Binary alloy on the hcp lattice, with V₁, V₁′, V₂ and W

The infinite hcp lattice consists of the integer points (x, y, z) with x − y ≡ 0 mod 3 for even z and x − y ≡ 1 mod 3 for odd z, with metric R² = x² + xy + y² + 2z². Each site has an occupation n = 0 or 1, and H = Σ V nᵢnⱼ + Σ W nᵢnⱼnₖ, counting each pair once, with couplings labelled by symmetry class. A solute atom has n = 1, and a host atom n = 0. W acts on every image of the equilateral triangle (0,0,0), (1,1,0), (1,0,1) (6 per site).

class | R² | example | pairs per site
1 | 3 | (0,0,0) to (1,1,0), Δz = 0 | 3
1′ | 3 | (0,0,0) to (1,0,1), Δz = ±1 | 3
2 | 6 | (0,0,0) to (0,2,1) | 3

Bound the least energy per site E₀ at each concentration θ from 0 to 1, for (V₁, V₁′, V₂, W) = (4, 1, −2, 1), (20, 20, 5, −3), (10, 2, 3, 3), (6, 3, 2, −2) and (5, −4, 3, 2).

With spatial averages θ = ⟨n⟩, P = ⟨nᵢnⱼ⟩ and T = ⟨nᵢnⱼnₖ⟩, the energy per site is E = 3V₁P₁ + 3V₁′P₁′ + 3V₂P₂ + 6WT. An inequality that holds in every state of a small cluster can be averaged over all the cluster's symmetry images. That makes it a linear constraint on these moments in any configuration, periodic or not. Below, a, b, c, … are the values on a cluster's sites, in order, and brackets give the classes of their pairs. Coexisting domains of two structures attain the chord between their points (θ, E). Kanamori's method proves a chord to be E₀ by writing E minus the chord as a sum of nonnegative terms.

For (4, 1, −2, 1), E = 12P₁ + 3P₁′ − 6P₂ + 6T. A search of periodic cells suggests these structures, with moments (θ, P₁, P₁′, P₂, T):
I: the pure host; (0, 0, 0, 0, 0); E = 0
II: solute atoms only at (0,0,0), (0,2,1), with periods (0,0,2), (2,2,0), (−2,4,0) (8-site cell, D0₁₉ order); (1/4, 0, 0, 1/4, 0); E = −3/2
III: solute atoms only where x + y ≡ 0 mod 2 (4-site cell, B19 order); (1/2, 1/6, 1/6, 1/2, 0); E = −1/2
IV: host atoms only at (0,0,0), (0,2,1), with periods (0,0,2), (2,2,0), (−2,4,0) (8-site cell, D0₁₉ order); (3/4, 1/2, 1/2, 3/4, 1/4); E = 9/2
V: the pure solute; (1, 1, 1, 1, 1); E = 15

On the pair a (0,0,0), b (0,2,1) [in class 2], L₁ = ⟨b(1−a)⟩ = θ − P₂ ≥ 0.
Chord I–II is exact, as E + 6θ = 6L₁ + 12P₁ + 3P₁′ + 6T ≥ 0.
On the right triangle a (0,0,0), b (1,1,0), c (0,2,1) [ab in class 1; bc in 1′; ac in 2], the integer N = a+b−c has ⟨N⟩ = θ and ⟨N²⟩ = 3θ + 2P₁ − 2P₁′ − 2P₂, so N(N−1) ≥ 0 gives L₂ = θ + P₁ − P₁′ − P₂ ≥ 0.
On the regular tetrahedron a (2,−1,0), b (0,0,0), c (1,1,0), d (1,0,1) [ab, ac, bc in 1; ad, bd, cd in 1′], N = a+b+c+d has ⟨N⟩ = 4θ and ⟨N²⟩ = 4θ + 6P₁ + 6P₁′, so (N−1)(N−2) ≥ 0 gives L₃ = 1 − 4θ + 3P₁ + 3P₁′ ≥ 0.
Chord II–III is exact, as E − (4θ − 5/2) = (3/2)L₁ + (9/2)L₂ + (5/2)L₃ + 6T ≥ 0.
On (0,0,0), (1,1,0), (1,0,1) [ab in 1; ac, bc in 1′; abc in T], L₄ = ⟨(1−a)(1−b)(1−c)⟩ = 1 − 3θ + P₁ + 2P₁′ − T ≥ 0.
On the regular tetrahedron a (2,−1,0), b (0,0,0), c (1,1,0), d (1,0,1) [ad, bd, cd in class 1′; abd, acd, bcd in T], L₅ = ⟨abcd + d(1−a)(1−b)(1−c)⟩ = θ − 3P₁′ + 3T ≥ 0.
Chord III–IV is exact, as E − (20θ − 21/2) = (9/2)L₁ + (3/2)L₂ + (21/2)L₄ + (11/2)L₅ ≥ 0.
On (0,0,0), (1,1,0) [in class 1], L₆ = ⟨(1−a)(1−b)⟩ = 1 − 2θ + P₁ ≥ 0.
On the sites of L₄, ⟨a(1−b)(1−c) + b(1−a)(1−c)⟩ = 2θ − 2P₁ − 2P₁′ + 2T, so L₇ = θ − P₁ − P₁′ + T ≥ 0.
Chord IV–V is exact, as E − (42θ − 27) = 6L₁ + 9L₄ + 18L₆ + 15L₇ ≥ 0.

The formation energies E − 15θ are −21/4 (II), −8 (III) and −27/4 (IV). A linear program at fixed θ also bounds E₀, starting from the range that the one-site moment leaves each term alone (Fréchet's inequalities). The table gives its bound at the θ of II, III and IV as larger clusters are admitted, and the worst gap there, relative to the 7/2 by which III beats a random arrangement with the same θ, which has E = 3.

θ | 1/4 | 1/2 | 3/4 | gap
each term alone (Fréchet) | −3/2 | −3 | 9/2 | 71%
plus L on ≤ 3 sites | −3/2 | −3/4 | 9/2 | 7.1%
plus L on ≤ 4 sites | −3/2 | −1/2 | 9/2 | 0

For (20, 20, 5, −3), E = 60P₁ + 60P₁′ + 15P₂ − 18T. The candidates are:
I: θ = 0, E = 0
VI: solute atoms only where 2x + 3z ≡ 1 mod 6 (6-site cell, space group P-62m); (1/6, 0, 0, 0, 0); E = 0
VII: solute atoms only where y + 2z ≡ 0 mod 4 (8-site cell, space group Pmmn); (1/4, 0, 0, 1/6, 0); E = 5/2
VIII: solute atoms only where x + y ≡ 0 mod 3 (6-site cell, space group Cmcm); (1/3, 0, 1/9, 1/9, 0); E = 25/3
IX: solute atoms only where y + 2z ≡ 0, 1 mod 4 (8-site cell, space group Pnma); (1/2, 1/6, 1/6, 1/3, 0); E = 25
X: host atoms only where x ≡ 0 mod 3 (6-site cell, space group Cmcm); (2/3, 1/3, 4/9, 4/9, 2/9); E = 148/3
XI: host atoms only at (0,0,0), (2,1,1), with periods (0,0,2), (2,2,0), (−2,4,0) (8-site cell, space group Cmcm); (3/4, 1/2, 7/12, 1/2, 5/12); E = 65
XII: host atoms only where 2x + 3z ≡ 0 mod 6 (6-site cell, space group P-62m); (5/6, 2/3, 2/3, 2/3, 1/2); E = 81
V: θ = 1, E = 117

On (0,0,0), (1,1,0), (1,0,1) [ab in class 1; abc in T], L₈ = ⟨ab(1−c)⟩ = P₁ − T ≥ 0.
Chord I–VI is exact, as E = 18L₈ + 42P₁ + 60P₁′ + 15P₂ ≥ 0.
On the regular octahedron a (0,0,0), b (1,1,0), c (−1,2,0), d (1,0,1), e (−1,1,1), f (0,2,1) [ab, ac, bc, de, df, ef in 1; ad, ae, bd, bf, ce, cf in 1′; af, be, cd in 2], N = a+b+c+d+e+f has ⟨N⟩ = 6θ and ⟨N²⟩ = 6θ + 12P₁ + 12P₁′ + 6P₂, so (N−1)(N−2) ≥ 0 gives L₉ = 1 − 6θ + 6P₁ + 6P₁′ + 3P₂ ≥ 0.
Chord VI–VII is exact, as E − (30θ − 5) = 18L₈ + 5L₉ + 12P₁ + 30P₁′ ≥ 0.
On the regular tetrahedron a (2,−1,0), b (0,0,0), c (1,1,0), d (1,0,1) [ab, ac, bc in 1; ad, bd, cd in 1′; abd, acd, bcd in T], L₁₀ = ⟨abc(1−d) + (1−a)(1−b)(1−c)(1−d)⟩ = 1 − 4θ + 3P₁ + 3P₁′ − 3T ≥ 0.
Chord VII–VIII is exact, as E − (70θ − 15) = 4L₃ + 5L₉ + 6L₁₀ ≥ 0.
On the sites of L₉, N = a+b+c+d+e+f has ⟨N⟩ = 6θ and ⟨N²⟩ = 6θ + 12P₁ + 12P₁′ + 6P₂, so (N−2)(N−3) ≥ 0 gives L₁₁ = 1 − 4θ + 2P₁ + 2P₁′ + P₂ ≥ 0.
Chord VIII–IX is exact, as E − (100θ − 25) = 4L₃ + 6L₁₀ + 15L₁₁ ≥ 0.
On the sites of L₉, N = a+b+c+d+e+f has ⟨N⟩ = 6θ and ⟨N²⟩ = 6θ + 12P₁ + 12P₁′ + 6P₂, so (N−3)(N−4) ≥ 0 gives L₁₂ = 2 − 6θ + 2P₁ + 2P₁′ + P₂ ≥ 0.
Chord IX–X is exact, as E − (146θ − 48) = 12L₄ + 4L₅ + 6L₁₀ + 15L₁₂ ≥ 0.
On the sites of L₉, N = a+b+c+d+e+f has ⟨N⟩ = 6θ and ⟨N²⟩ = 6θ + 12P₁ + 12P₁′ + 6P₂, so (N−4)(N−5) ≥ 0 gives L₁₃ = 10 − 24θ + 6P₁ + 6P₁′ + 3P₂ ≥ 0.
Chord X–XI is exact, as E − (188θ − 76) = 12L₄ + 12L₆ + 2L₁₀ + 5L₁₃ ≥ 0.
On the sites of L₁, L₁₄ = ⟨(1−a)(1−b)⟩ = 1 − 2θ + P₂ ≥ 0.
Chord XI–XII is exact, as E − (192θ − 79) = 18L₄ + 18L₆ + 4L₁₃ + 3L₁₄ ≥ 0.
Chord XII–V is exact, as E − (216θ − 99) = 42L₄ + 42L₆ + 24L₇ + 15L₁₄ ≥ 0.
The formation energies E − 117θ are −39/2 (VI), −107/4 (VII), −92/3 (VIII), −67/2 (IX), −86/3 (X), −91/4 (XI) and −33/2 (XII). At θ = 1/2 the linear program's bound, with Fréchet's inequalities always kept, drops from 25 to 47/2 without L₁₀. No other single L matters there.

For (10, 2, 3, 3), E = 30P₁ + 6P₁′ + 9P₂ + 18T. The candidates are:
I: θ = 0, E = 0
VI: θ = 1/6, E = 0
XIII: solute atoms only at (0,0,0), (2,1,1), with periods (0,0,2), (2,2,0), (−2,4,0) (8-site cell, space group Cmcm); (1/4, 0, 1/12, 0, 0); E = 1/2
VIII: θ = 1/3, E = 5/3
IX: θ = 1/2, E = 9
X: θ = 2/3, E = 62/3
XIV: host atoms only where y + 2z ≡ 0 mod 4 (8-site cell, space group Pmmn); (3/4, 1/2, 1/2, 2/3, 1/4); E = 57/2
XII: θ = 5/6, E = 39
V: θ = 1, E = 63

Chord I–VI is exact, as E = 30P₁ + 6P₁′ + 9P₂ + 18T ≥ 0.
Chord VI–XIII is exact, as E − (6θ − 1) = L₉ + 24P₁ + 6P₂ + 18T ≥ 0.
Chord XIII–VIII is exact, as E − (14θ − 3) = 4L₅ + 3L₉ + 12P₁ + 6T ≥ 0.
Chord VIII–IX is exact, as E − (44θ − 13) = 2L₃ + 8L₅ + 2L₁₀ + 9L₁₁ ≥ 0.
Chord IX–X is exact, as E − (70θ − 26) = 6L₄ + 10L₅ + 2L₁₀ + 9L₁₂ ≥ 0.
Chord X–XIV is exact, as E − (94θ − 42) = 6L₄ + 8L₅ + 6L₆ + 3L₁₃ ≥ 0.
Chord XIV–XII is exact, as E − (126θ − 66) = 6L₄ + 30L₆ + 24L₇ + 3L₁₃ ≥ 0.
Chord XII–V is exact, as E − (144θ − 81) = 24L₄ + 48L₆ + 42L₇ + 9L₁₄ ≥ 0.
The formation energies E − 63θ are −21/2 (VI), −61/4 (XIII), −58/3 (VIII), −45/2 (IX), −64/3 (X), −75/4 (XIV) and −27/2 (XII). At θ = 2/3 the linear program's bound drops from 62/3 to 20 without L₄ and 18 without L₅. No other single L matters there.

For (6, 3, 2, −2), E = 18P₁ + 9P₁′ + 6P₂ − 12T. The candidates are:
I: θ = 0, E = 0
VI: θ = 1/6, E = 0
XIII: θ = 1/4, E = 3/4
VIII: θ = 1/3, E = 5/3
XV: solute atoms only where x + y + z ≡ 0 mod 2 (4-site cell, space group Pmmn); (1/2, 1/6, 1/3, 0, 1/6); E = 4
XI: θ = 3/4, E = 49/4
V: θ = 1, E = 21

Chord I–VI is exact, as E = 12L₈ + 6P₁ + 9P₁′ + 6P₂ ≥ 0.
On the regular octahedron a (0,0,0), b (1,1,0), c (−1,2,0), d (1,0,1), e (−1,1,1), f (0,2,1), add these lines, whose means follow the arrows:
  −(a + b + c + d + e + f) → −6θ
  ab + ac + bc + de + df + ef → 6P₁
  ad + ae + bd + bf + ce + cf → 6P₁′
  af + be + cd → 3P₂
  −(abd + ace + ade + bcf + bdf + cef) → −6T
Over 2⁶ states the least sum is −1, so L₁₅ = 1 − 6θ + 6P₁ + 6P₁′ + 3P₂ − 6T ≥ 0.
Chord VI–XIII is exact, as E − (9θ − 3/2) = 9L₈ + L₉ + (1/2)L₁₅ + (3/2)P₂ ≥ 0.
Chord XIII–VIII is exact, as E − (11θ − 2) = L₅ + 6L₈ + (1/2)L₉ + (3/2)L₁₅ ≥ 0.
Chord VIII–XV is exact, as E − (14θ − 3) = 2L₅ + 3L₈ + L₁₀ + 2L₁₅ ≥ 0.
On (0,0,0), (1,1,0), (1,0,1) [ac, bc in class 1′; abc in T], L₁₆ = ⟨c(1−a)(1−b)⟩ = θ − 2P₁′ + T ≥ 0.
On the sites of L₁₅, add:
  −(a + b + c + d + e + f) → −6θ
  −(ad + ae + bd + bf + ce + cf) → −6P₁′
  af + be + cd → 3P₂
  abd + ace + ade + bcf + bdf + cef → 6T
Over 2⁶ states the least sum is −4, so L₁₇ = 4 − 6θ − 6P₁′ + 3P₂ + 6T ≥ 0.
Chord XV–XI is exact, as E − (33θ − 25/2) = 6L₁₀ + (9/2)L₁₄ + 3L₁₆ + (1/2)L₁₇ ≥ 0.
Chord XI–V is exact, as E − (35θ − 14) = 3L₆ + 5L₁₀ + 6L₁₄ + 3L₁₆ ≥ 0.
The formation energies E − 21θ are −7/2 (VI), −9/2 (XIII), −16/3 (VIII), −13/2 (XV) and −7/2 (XI).

For (5, −4, 3, 2), E = 15P₁ − 12P₁′ + 9P₂ + 12T. The candidates are:
I: θ = 0, E = 0
XIII: θ = 1/4, E = −1
XV: θ = 1/2, E = 1/2
X: θ = 2/3, E = 19/3
XI: θ = 3/4, E = 10
XII: θ = 5/6, E = 14
V: θ = 1, E = 24

Chord I–XIII is exact, as E + 4θ = 4L₅ + 15P₁ + 9P₂ ≥ 0.
Chord XIII–XV is exact, as E − (6θ − 5/2) = 9L₅ + (5/2)L₁₅ + (3/2)P₂ ≥ 0.
Chord XV–X is exact, as E − (35θ − 17) = 2L₁₀ + (9/2)L₁₂ + 9L₁₆ + (3/2)L₁₇ ≥ 0.
Chord X–XI is exact, as E − (44θ − 23) = 9L₆ + 2L₁₀ + 3L₁₇ ≥ 0.
Chord XI–XII is exact, as E − (48θ − 26) = 15L₆ + 3L₁₄ + 2L₁₇ ≥ 0.
Chord XII–V is exact, as E − (60θ − 36) = 27L₆ + 12L₇ + 9L₁₄ ≥ 0.
The formation energies E − 24θ are −7 (XIII), −23/2 (XV), −29/3 (X), −8 (XI) and −6 (XII).

The searches whose results were kept took 2 s.